An off-centre donor in a parabolic wire

The confinement has ω_x = 0.5 and ω_y = 0.5. In effective atomic units and without spin, H = ½p² + 0.125(x − 1)² + 0.125y² − 1/r. Enclose E, the lowest level with even parity under y → −y and odd parity under z → −z, in the 3D continuum.

Bounds, including intermediate ones, are rounded outwards (lower ones down, upper ones up). Gaps and percentages come from the printed numbers.

Expanded, H = H₀ − 1/r with H₀ = ½p² + 0.125ρ² − 0.25x + 0.125, where ρ² = x² + y². Its normal modes have Ω = 0.5 along x; Ω = 0.5 along y, and motion along z is free. So its spectrum in the sector starts at E₀ = 0.5.

Dropping the harmonic terms leaves the Coulomb level n = 2, so E ≥ −1/8. Giving 0.285p² to the attraction puts its level n = 2 at −0.125/0.57. Then H₀ − 0.285p² starts at 0.5·√0.43 ≥ 0.3278. Together, E ≥ 0.1085. From above, the trial function r e^(−λr) with nℓ, abs(m) = 2p, 0 has ⟨H⟩ = 0.5λ² − 0.5λ + 0.125 + 0.375/λ², and λ = 1.1 gives E ≤ 0.4900.

To prove E ≥ ε, show that H − ε has no negative eigenvalue. For a share t of the kinetic energy, write H − ε = [t(p² + λ²)/2 − 1/r] + W. The bracket is diagonal in the Sturmians, which are Coulomb functions with the common exponent λ and ⟨1/r⟩ = 1. Its entries are tλn − 1, with n = radial nodes + ℓ + 1, so only the first few are negative. If W ≥ 0, then W ≥ WP(PWP)⁻¹PW for any projector P (Aronszajn), and with P on a few Sturmians that leaves a finite matrix. For one function φ, with w = ⟨s, Wφ⟩ on each Sturmian s, the determinant changes sign, so that one negative eigenvalue is lifted, if ⟨φ, Wφ⟩ + Σw²/(tλn − 1) < 0. Sturmians left out of a table have w = 0.

Take t = 0.3, λ = 1.3 and ε = 0.164. Then H₀ − 0.15p² starts at 0.5·√0.7 ≥ 0.41833. That is at least ε + tλ²/2 = 0.4175, so W ≥ 0. For the single Sturmian φ with nℓ, abs(m) = 2p, 0,
  Wφ = [1.82/r − 0.884 + 0.125ρ² − 0.25x]φ.
The table has each operator's element between s and φ at λ = 1. By scaling, w is their sum with the weights −0.884/1.3 = −0.68, 0.125/1.3³ ≈ 0.056896 and −0.25/1.3² ≈ −0.14793, plus 1.82 for s = φ.
s (nℓ, abs(m)) | overlap | ρ² | x | w | tλn − 1 | w²/(tλn − 1)
2p, 0 | 2 | 6 | 0 | 0.8014 | −0.22 | −2.919
3p, 0 | −1 | −9 | 0 | 0.1679 | 0.17 | 0.1658
3d, 1 | 0 | 0 | −3 | 0.4438 | 0.17 | 1.159
4p, 0 | 0 | 9√10/5 | 0 | 0.3239 | 0.56 | 0.1873
4d, 1 | 0 | 0 | √6/2 | −0.1812 | 0.56 | 0.05863
4f, 0 | 0 | −12√10/5 | 0 | −0.4318 | 0.56 | 0.3329
5p, 0 | 0 | −3√5/5 | 0 | −0.07633 | 0.95 | 0.0061
5f, 0 | 0 | 6√5/5 | 0 | 0.1527 | 0.95 | 0.02454
The last column and ⟨φ, Wφ⟩ = 0.8014 add up to −0.18 < 0. That lifts the bracket's only negative entry, so E ≥ 0.164.

Now P takes all Sturmians with n ≤ N. The upper bound is Rayleigh–Ritz's in the same shells, with its own λ, and both are checked in interval arithmetic.
N | functions | λ | t | lower | upper | gap/binding | seconds, given λ
2 | 1 | 1.3 | 0.3 | 0.164 | 0.49 | 1.4 | 0.01
3 | 3 | 1 | 0.39 | 0.195 | 0.37 | 0.74 | 0.01
4 | 7 | 1.2 | 0.28 | 0.216 | 0.316 | 0.42 | 0.01
6 | 22 | 1.2 | 0.26 | 0.242 | 0.277 | 0.15 | 0.02
8 | 50 | 1.5 | 0.175 | 0.2557 | 0.2664 | 0.045 | 0.04
11 | 125 | 2 | 0.105 | 0.2610 | 0.26308 | 0.0088 | 0.1
15 | 308 | 2 | 0.105 | 0.26240 | 0.262600 | 8.4e-4 | 0.6
18 | 525 | 2 | 0.105 | 0.262516 | 0.262560 | 1.9e-4 | 2
The binding energy obeys 0.237440 ≤ E₀ − E ≤ 0.237484, and relative gaps use its lower end. The earlier lower bounds fall short of the best upper one by 163% (free atom), 65% (shared kinetic energy) and 42% (one-function projection).

Keeping only the lowest angular momenta, at N = 15 and the same λ, with t searched afresh:
max ℓ | its weight in ψ at N = 18 (uncertified) | lower | upper
1 | 0.7232 | 0.11 | 0.46
2 | 0.1186 | 0.183 | 0.344
3 | 0.1006 | 0.215 | 0.304
4 | 0.0300 | 0.237 | 0.282
5 | 0.0154 | 0.245 | 0.274

The best Ritz function's moments (uncertified), with the first trial's in brackets, are ⟨1/r⟩ ≈ 0.374 (0.550), ⟨x²⟩ ≈ 1.64 (1.24), ⟨y²⟩ ≈ 0.913 (1.24), ⟨z²⟩ ≈ 9.93 (3.72) and ⟨x⟩ ≈ 0.836 (0).

Other levels, bounded the same way:
sector | level | lower | upper | level − E ≥ | ≤
even in y, even in z | 1 | −0.24520 | −0.24516 | −0.50776 | −0.50767
odd in y, even in z | 1 | 0.58131 | 0.58133 | 0.31875 | 0.31882
odd in y, odd in z | 1 | 0.8042 | 0.8059 | 0.5416 | 0.5434

Varying the offset, which leaves E₀ the same:
offset | binding at least | at most
0.1 | 0.25972 | 0.25986
0.6 | 0.25135 | 0.25149
1 | 0.23744 | 0.23749
1.3 | 0.22416 | 0.22450